Zero-point energy of ³¹P¹³⁰Te from local energies

The ²Π state of ³¹P¹³⁰Te, not rotating and with electron spin ignored, is modelled in cm⁻¹ on the whole line by

H = −1.726 d²/dx² + V, V = 30800y² + 1500y³ + 600y⁴, y = 1 − e⁻ˣ < 1.

Here x = 1.6(r − 2.267) for a bond length r in Å, and the reduced mass 25.01 u gives the kinetic coefficient K = 1.726. V was fitted to CCSD(T)/def2-TZVPP energies from 2.05 to 2.54 Å (rms error 3 cm⁻¹ about its unrounded minimum) and made to keep a single well outside that range; the rounded numbers define H.

Enclose the lowest eigenvalue E₀, and test the spectroscopic formulas for ³¹P¹³⁰Te against it. All claims are about this model, not about experiment.

Bounds, including any figure marked "at least", are rounded outwards (lower ones down, upper ones up). Slacks and percentages come from the printed numbers.

Expanding, V = 30800(x² − 0.9513x³ + 0.5298x⁴ + …). Perturbation theory then gives levels Y₀₀ + ωₑ(v + ½) − ωₑxₑ(v + ½)², with ωₑ = 2√(1.726·30800) = 461.1325189, ωₑxₑ = 1.5571531 and Dunham's constant Y₀₀ = 0.0012060.

A Morse curve D(y − η)² has levels (2v + 1)√(KD)(1 − η) − K(v + ½)². With D = 29872 and η = −0.0002, V minus that curve is about −0.001195 − 11.95y + 928y² + 1500y³ + 600y⁴, which is at least −0.04 (lowest at y = 0.006). So

E₀ ≥ √(1.726·29872)·1.0002 − 1.726/4 − 0.04 ≥ 226.64.

For A = d/dx + W(y), H = K A†A + U with U = V − KW² + K(1 − y)dW/dy, so E₀ ≥ min U. A linear W repeats the Morse comparison. A term wy² in W would cancel the 1500y³ at w ≈ 3.25, and keeps U bounded below for |w| < √(600/1.726) = 18.6. Take

W = −0.47565 + 133.58y + 3.25y²,
U ≈ 230.1686 − 0.009227y − 3.965y² + 1.366y³ + 581.8y⁴.

U has minima 230.1621 at y = −0.059 and 230.1616 at y = 0.058, so E₀ ≥ 230.161. That removes 99.5% of the Morse bound's slack. It is still 0.017 under the best upper bound below, 230.1781332. In an uncertified grid solution the discarded K⟨A†A⟩ accounts for under 10⁻⁵ cm⁻¹, and the rest is the mean of U above the bound.

From above, take φ = exp(−133.14x − 133.6e⁻ˣ). Integrating by parts, 267.2⟨yⁿ⁺¹⟩ = (0.92 − n)⟨yⁿ⟩ + n⟨yⁿ⁻¹⟩, so ⟨y⟩ = 0.003443, ⟨y²⟩ = 0.00374148410, ⟨y³⟩ = 1.0649×10⁻⁵ and ⟨y⁴⟩ = 4.1925×10⁻⁵. The kinetic energy is 1.726·133.14/2, and

E₀ ≤ ⟨H⟩ ≈ 114.899820 + 115.237710 + 0.015974 + 0.025155, at most 230.17866.

The local energy Hφ/φ ≈ 230.228 − 18.45y − 7.305y² + 1500y³ + 600y⁴ has variance σ² = 0.70684. Also V ≥ 29890(y + 0.0006)² − 1, which puts E₁ above 676.9. Temple's inequality, E₀ ≥ ⟨H⟩ − σ²/(E₁ − ⟨H⟩), then lowers ⟨H⟩ by 0.70684/(676.9 − 230.17866) ≈ 0.001582, to E₀ ≥ 230.17707.

Now multiply φ by a polynomial F(y). Any positive ψ gives Barta's bound E₀ ≥ min Hψ/ψ, which is the factorization with W = −ψ′/ψ; a linear program chooses F for it. Temple's bound uses the F of lowest energy (Ritz's). Each slack is the distance below 230.1781332, relative to the anharmonic shift |E₀ − ωₑ/2| = 0.388.

degree ≤ | Barta | slack | Temple | slack | Ritz (upper) | time
0 | −2232.80 | 635000% | 230.17707 | 0.27% | 230.17866 | 200 ms
2 | 214.24 | 4110% | 230.1771 | 0.27% | 230.17864 | 400 ms
4 | 230.119 | 15% | 230.1781325 | 0.00018% | 230.1781334 | 400 ms
6 | 230.1762 | 0.50% | 230.1781331 | 2.6×10⁻⁵% | 230.1781332 | 700 ms
8 | 230.178112 | 0.0055% | 230.1781331 | 2.6×10⁻⁵% | 230.1781332 | 1.6 s

Barta's certificate for degree ≤ 6 is F = 1 + 0.0157285y + 0.015723y² − 1.0715y³ − 1.143y⁴ − 0.778y⁵ + 1.962y⁶. Its local energy dips to 230.17622 at y = −0.119, 230.17620 at y = −0.010, 230.17620 at y = 0.092 and 2304 at y = 1.000, while φ has an rms width of 0.061 in y. Sturm's theorem shows that neither F nor (H − 230.1762)(Fφ)/φ has a root with y ≤ 1.

Barta's bound passes Temple's for φ alone at degree 8. For ³¹P¹³⁰Te the best enclosure is 230.1781331 ≤ E₀ ≤ 230.1781332 cm⁻¹. Hence ωₑ/2 = 230.566 is too high by at least 0.38, ωₑ/2 − ωₑxₑ/4 = 230.17697 is too low by at least 0.0011 and ωₑ/2 − ωₑxₑ/4 + Y₀₀ = 230.1781772 is too high by at least 4.3×10⁻⁵.

Gaps and ratios use the printed bounds unless stated. Intermediate decimals and uncertified values are each rounded from full precision, but the tested formulas use the printed constants. The final lower bound is the table's at degree 6, and the worked certificates are lower rungs.